Saturation field of competing exchange on a four-coordinated hexagonal net, J = (0.8, −1, 1)

Spins 1/2 sit on an infinite four-coordinated hexagonal net. Its 3D cell has six sites (A1 to A6), and A2(0,0,1) is A2 shifted by (0,0,1) cells. Each cell's twelve bonds form three symmetry classes:
class 1, J₁ = 0.8: A1–A2(0,0,1), A3–A4, A5–A6(0,0,1) (making dimers)
class 2, J₂ = −1: A1–A3, A1–A3(0,−1,0), A2–A5, A2–A5(1,0,0), A4–A6, A4–A6(1,1,0) (making chains)
class 3, J₃ = 1: A1–A2, A3–A4(0,0,1), A5–A6 (making dimers)
H = Σ J Sᵢ·Sⱼ − h Σ Sᶻᵢ counts each bond once, with ħ = 1. Bound h*, the least h at which the fully polarized state is a ground state.

Bounds are rounded outwards (lower ones down, upper ones up). Gaps come from the printed bounds.

Let p₁, p₂, p₃ average the singlet projector Π = 1/4 − S·S by class, and n average ν = 1/2 − Sᶻ. A cell's energy exceeds the polarized state's by −2.4 p₁ + 6p₂ − 3p₃ + 6hn. Since 0 ≤ Πᵢⱼ ≤ νᵢ + νⱼ, and the antiferromagnetic couplings sum to 1.8 at A1, h* ≤ 1.8.

Give a magnon, or one flipped spin, the amplitudes u = −3, 5, 0, −3, 6, −5 on A1, A2, A3, A4, A5, A6 in every cell. A bond's Π is then (Δu)²/2, and by class Σ(Δu)² is 3² + 8² + 11² = 194, 2 × 1² + 2 × 2² + 2 × 3² = 28 and 3² + 8² + 11² = 194. So h* ≥ (0.8 × 194 − 28 + 194)/(2 × 104) = 803/520 > 1.544.

This optimized state lies below the polarized one for h under its entry, by interval arithmetic.
state | h* ≥
one magnon, with Bloch phases (0°, 0°, 15°) per cell | 1.553
A search for compact bound states of two, three or four magnons found none that beats one magnon.

Spread the coefficients of −2.4 p₁ + 6p₂ − 3p₃ + 6hn over a cluster to make an operator W, perhaps with added terms whose weights cancel over equivalent places. If W ≥ 0, then summing its symmetry copies shows that no state lies below the polarized one, so h* ≤ h. Here is one of 12 clusters tried with tuned weights, the best trade-off of bound and simplicity in its size range:
I, a hexagon: A1, A2, A5, A6, A4, A3
The table has the best h at which a search by Newton's method certified each, to 0.001, with the number of free weights in brackets.
cluster | sites | equal weights | tuned weights | added pair terms | added three-site terms | gap relative to 1.553 | seconds
I | 6 | 1.906 | 1.554 (3) | 1.554 (7) | 1.554 (15) | 0.064% | 0.5

At h = 1.56, number the sites of I from 1 to 6 and share out these weights evenly:
Π, class 1, total −2.4: −2.4 over 5–6
Π, class 2, total 6: 4 over 1–6, 4–5; 2 over 2–3
Π, class 3, total −3: −3 over 1–2, 3–4
ν, total 9.36: 2.46 over 1, 4; 2.5 over 2, 3; 4.4 over 5, 6
With 1 to 6 flipped spins, W's lowest levels are 0.0019, 0.14, 0.34, 2.8, 5.4, 9.4. Interval Cholesky factorization proves W ≥ 0.0018 outside the polarized state, where it vanishes, so h* ≤ 1.56. The table's 1.554 comes from a separate certificate at that h, with the weights tuned to seven decimals.

The best upper bound is the table's entry for I with tuned weights, whose certificate isn't printed. So 1.553 ≤ h* ≤ 1.554. The two sides are only 0.001 apart.